Free energy of the spin-1 Ising antiferromagnet in a field on the square lattice

The infinite square lattice has a site at each integer (x,y). Bonds join sites that differ by (1,0) or (0,1). Each site has a spin σ = +1, 0 or −1. The Boltzmann weight has a factor (3/5)^(σᵢσⱼ) for each bond and (5/3)^σᵢ for each site. Z sums these weights on a box of N sites with free boundaries. Bound p = lim (ln Z)/N, which is −βf per site.

Bounds are rounded outwards (lower ones down, upper ones up). Gaps and percentages come from the printed numbers.

Label sublattices by x + y mod 2, and give the states +, 0, − independent probabilities (36/43, 6/43, 1/43) on sublattice 0; (1/15, 2/9, 32/45) on sublattice 1. By Gibbs–Bogoliubov, p is at least any state's entropy plus its mean log weight, here 0.6341 − 1.0491 ln(3/5) + 0.0848 ln(5/3), so p ≥ 1.2133.

Order the sites by y, then x, and write the weight as a product of one factor W per site, which depends on that site and on a few earlier ones, its shield. Summing over the last site turns its W into a number R(shield), and so on backwards, so each site multiplies Z by between min R and max R. Moving a positive factor from some sites in one W to their translates in another leaves p unchanged, and can make R more even. Site 0 is the origin, and its shield is the first k of 1, 2, … = (−1,0), (0,−1), (1,−1), (2,−1), (3,−1), (−2,0), (4,−1), (−3,0).

With nothing moved, only the sites that interact with site 0 matter.
W = (3/5)^(−σ₀ + σ₀σ₁ + σ₀σ₂), so R(+0) = R(0+) = 3 = 3.000, R(0−) = R(−0) = 2.778 + 1 + 0.360 = 4.138, R(−−) = 4.630 + 1 + 0.216 = 5.846, and otherwise R = 3.267.
Hence, rounding outwards, 3.000 ≤ e^p ≤ 5.846, and 1.098 ≤ p ≤ 1.766.

At k = 2, move factors from 1 to 0 and 2 to 0.
W = (3/5)^(−σ₀ + σ₀σ₁ + σ₀σ₂) · (10/11)^(2σ₀ − σ₁ − σ₂), so R(++) = 0.600 + 1.210 + 2.440 = 4.250, R(+0) = R(0+) = 0.909 + 1.100 + 1.331 = 3.340, R(+−) = R(00) = R(−+) = 1.377 + 1 + 0.726 = 3.103, R(0−) = R(−0) = 2.087 + 0.909 + 0.396 = 3.392, R(−−) = 3.1621 + 0.8264 + 0.2160 ≈ 4.205.
Hence, rounding outwards, 3.103 ≤ e^p ≤ 4.251, and 1.132 ≤ p ≤ 1.448.

At k = 3, move factors from 1 to 0; 2 to 0 and 1,2 to 0,3.
W = (3/5)^(−σ₀ + σ₀σ₁ + σ₀σ₂) · (15/14)^(2σ₀² − σ₁² − σ₂²) · (9/8)^(σ₀σ₃ − σ₁σ₂) · (19/21)^(2σ₀ − σ₁ − σ₂). The 27 sums run from R(+−−) = 1.364 + 0.980 + 0.928 = 3.272 to R(++−) = 0.474 + 0.946 + 2.487 = 3.907.
Hence, rounding outwards, 3.271 ≤ e^p ≤ 3.908, and 1.185 ≤ p ≤ 1.364.

Next, arbitrary moved factors are optimized for each side separately, the lower one by a local search. The upper bound is then the Markov entropy decomposition, which replaces the entropy per site by that of a site given its shield. Gaps are relative to Δ = p − 1.0986, the gain over uniformly random states, which is 0.174 at the midpoint of the best bounds.
k | shield states | p ≥ | p ≤ | gap/Δ | time
2 | 9 | 1.153 | 1.370 | 125% | 0.1 s
3 | 27 | 1.223 | 1.307 | 48% | 0.1 s
4 | 81 | 1.250 | 1.291 | 24% | 0.2 s
5 | 243 | 1.255 | 1.288 | 19% | 0.2 s
6 | 729 | 1.263 | 1.282 | 11% | 0.5 s
7 | 2,187 | 1.265 | 1.280 | 8.6% | 3 s
8 | 6,561 | 1.2680 | 1.2770 | 5.2% | 31 s

Adding (1,−1) at k = 3 divides the gap by 2.6, while adding (3,−1) at k = 5 removes 20% of it. The table's lower bounds first beat the product state's at k = 3. The Bethe approximation, 1.2551, lies 7.4% of Δ below the best lower bound. At k = 5, the upper bound is 1.766 with nothing moved, 1.370 with one-site factors, 1.292 with pairs and 1.288 with triples, as with all factors.

The local distribution that attains the k = 8 upper bound has, uncertified, ⟨σᵢσⱼ⟩ = −0.358 and ⟨σᵢ⟩ = 0.106, against −0.525 and 0.085 in the product state. With the weight (5/3)^(σᵢ) changed to w^(σᵢ), w = 25/18 gives p ≤ 1.2612 and w = 2 gives p ≤ 1.3001. As p is convex in ln w, with slope ⟨σᵢ⟩, chords to p ≥ 1.2680 prove 0.03 ≤ ⟨σᵢ⟩ ≤ 0.18, averaged over sites.